Relaxation rate of a facilitated spin chain

In equilibrium the sites of an infinite chain independently hold 0 or 1, with probabilities 1/4 and 3/4. Site i is redrawn at rate 1 if at least one of the sets {i − 1}, {i + 1} and {i − 2, i + 2} holds only 1's, and is frozen otherwise. Bound the generator's gap Δ.

All bounds are rounded outwards (lower ones down, upper ones up). The percentage width comes from the printed bounds.

Minus the generator is H = Σhᵢ, where hᵢ = g(1 − average over site i), and the rate g depends on the context, which is written with a dot for that site. A site with 11 on its right is always mobile, so that string can spread to free any site, and only constants are invariant.

On 2 free sites (in parentheses) between fixed ones, the nonzero blocks of H are
00(00,01,10,11)10 (and 3 more with this spectrum): [[3,−3,0,0], [−1,4,0,−3], [0,0,3,−3], [0,−1,−1,2]]/4, eigenvalues 0, 1/2, 1, 3/2
00(01,10,11)00 (and 3 more with this spectrum): [[3,0,−3], [0,3,−3], [−1,−1,2]]/4, eigenvalues 0, 3/4, 5/4
01(00,01,10,11)01 (and 7 more with this spectrum): [[6,−3,−3,0], [−1,4,0,−3], [−1,0,4,−3], [0,−1,−1,2]]/4, eigenvalues 0, 1 (×2), 2

On 3 free sites, the slowest blocks of H are
00(000,001,010,011,100,101,110,111)10 (and 3 more with this spectrum): [[3,−3,0,0,0,0,0,0], [−1,4,0,−3,0,0,0,0], [0,0,6,−3,0,0,−3,0], [0,−1,−1,5,0,0,0,−3], [0,0,0,0,6,−3,−3,0], [0,0,0,0,−1,4,0,−3], [0,0,−1,0,−1,0,5,−3], [0,0,0,−1,0,−1,−1,3]]/4, characteristic polynomial x(x − 1)(2x − 3)(128x⁵ − 832x⁴ + 2008x³ − 2216x² + 1098x − 189), eigenvalues 0, 0.363, 0.812, 1, 1.18, …
00(001,010,011,100,101,110,111)00: [[3,0,−3,0,0,0,0], [0,6,−3,0,0,−3,0], [−1,−1,5,0,0,0,−3], [0,0,0,3,0,−3,0], [0,0,0,0,3,0,−3], [0,−1,0,−1,0,5,−3], [0,0,−1,0,−1,−1,3]]/4, characteristic polynomial x(2x − 1)(2x − 3)(128x⁴ − 640x³ + 1104x² − 780x + 189), eigenvalues 0, 1/2, 0.538, 0.954, 1.31, …

A short certificate, checked exactly, is M = 0.5{h₁,h₂} + 0.5{h₂,h₃} + {h₁,h₃} + ΣᵢΣ_P aᵢ(P) Pᵢ ≥ 0, where h = ΣP, with one projector P for each context:
context | a₁, a₂, a₃ | 1 − Σa
00·10, 01·10 | 0.3, 0.3, 0.25 | 0.15
00·11 | 0.19, 0.45, 0.21 | 0.15
01·00 | 0.22, 0.3, 0.33 | 0.15
01·01, 10·11 | 0.2, 0.7, −0.05 | 0.15
01·11 | 0, 0.6, 0.25 | 0.15
10·01 | 1.25, −1.62, 1.22 | 0.15
10·10 | 0, 0.7, 0.15 | 0.15
11·00 | 0.21, 0.45, 0.19 | 0.15
11·01 | −0.05, 0.68, 0.22 | 0.15
11·10 | 0.2, 0.6, 0.05 | 0.15
11·11 | 0.4, 0, 0.45 | 0.15
The anticommutators have total weight 1 at each distance up to 2, as in H², and farther terms commute and have products ≥ 0. So the translates of M add up to at most H² − 0.15H, and Δ ≥ 0.15.

Upper bounds. A test function Σₓe^(ikx)uₓ gives Δ ≤ f/S, its Dirichlet form over its variance, per site. Below, [w] is 1 where the string w occurs and 0 elsewhere. For u = [000000] at k = 0, f sums probability × rate × |change|² over one direction of each move that contributes: 00000(1→0)1 9/16384 × 1/4 × 1; 1(1→0)00000 9/16384 × 1/4 × 1. S is the Fourier sum of the covariances at all distances, and both come from unrounded values. The best few distinct bounds from each length of string, with k the best multiple of π/2 or π/3 for each u:
u | mean | covariance at distance 0, 1, … | k | S | f | Δ ≤
[0] | 1/4 | 3/16 | 0 | 3/16 | 747/4096 | 249/256
[01] | 3/16 | 39/256, −9/256 | π | 57/256 | 1035/4096 | 345/304
[11] | 9/16 | 63/256, 27/256 | 0 | 117/256 | 63/128 | 14/13
[000] | 1/64 | 63/4096, 15/4096, 3/4096 | 0 | 99/4096 | 99/4096 | 1
[101] | 9/64 | 495/4096, −81/4096, 27/4096 | π | 711/4096 | 189/1024 | 84/79
[0000] | 1/256 | 255/65536, 63/65536, 15/65536, 3/65536 | 0 | 417/65536 | 9/2048 | 96/139
[00000] | 1/1024 | 0.000976, 0.000243, 0.0000601, 0.0000143, … | 0 | 1695/1048576 | 9/8192 | 384/565
[000000] | 1/4096 | 0.000244, 0.0000610, 0.0000152, 3.76×10⁻⁶, … | 0 | 6813/16777216 | 9/32768 | 512/757
Optimizing u on 2, 3, 7, 9 sites (2, 4, 64, 256 parameters, 0.3 s) gives Δ ≤ 0.961, 0.883, 0.453, 0.420 at k = 0.

Lower bounds. Let εₘ be the least nonzero level of m consecutive terms with the worst fixed boundary. Terms more than 2 apart commute, so their products are ≥ 0, and ‖h‖ ≤ 1. Squaring the block and adding its translates, as Knabe did, then gives Δ ≥ (mεₘ − 2²)/(m − 2), which no length below makes positive. More flexibly, a semidefinite program makes Σᵢⱼhᵢhⱼ/(m − |i − j|) − γΣhᵢ/m + Y⊗1 − 1⊗Y ≥ 0 on the block, where Y acts on the excited states of m − 1 terms, within each class of strings that they connect. Over all translates Y cancels and only distant products are missing, so H² ≥ γH and Δ ≥ γ.
m | largest matrix | εₘ ≥ | that boundary | unknowns in Y | γ | seconds
3 | 8 | 0.3631 | 00…10 | 84 | 0.169 | 0.05
4 | 16 | 0.2990 | 00…10 | 420 | 0.178 | 0.1
5 | 32 | 0.2639 | 00…10 | 1860 | 0.179 | 2
6 | 64 | 0.2425 | 00…10 | 7812 | 0.179 | 75
7 | 128 | 0.2284 | 00…10 | – | not run | 0.2
8 | 256 | 0.2186 | 00…10 | – | not run | 0.8

What mattered at m = 5. Each version of that inequality is limited by a worst block state (uncertified), whose products at distance 0, 1, … add up to about the best γ, in units of its energy. With Y = 0 it has 9, 25, 32, 25, 9% of its energy on successive terms (averaged over degenerate states), whereas Y forces equal shares.
version | % of its energy in the leading contexts | products by distance | γ
Y = 0 | 00·11: 41, 11·00: 41, 00·10: 7, 01·00: 7, the rest: 3 (100% in all before rounding) | 1.0000, −0.9441, 0.0335, 0.0014, ≈0 | 0.0908
no products beyond distance 2 | 00·11: 41, 11·00: 41, 00·10: 7, 01·00: 7, the rest: 4 | 1.000, −0.855, 0.031 | 0.175
full | 00·11: 41.2, 11·00: 41.2, 00·10: 7.4, 01·00: 7.4, the rest: 2.8 | 1.000, −0.852, 0.031, 0.002, 0.0001 | 0.179

So 0.179 ≤ Δ ≤ 0.420, a width of 57% of the upper bound.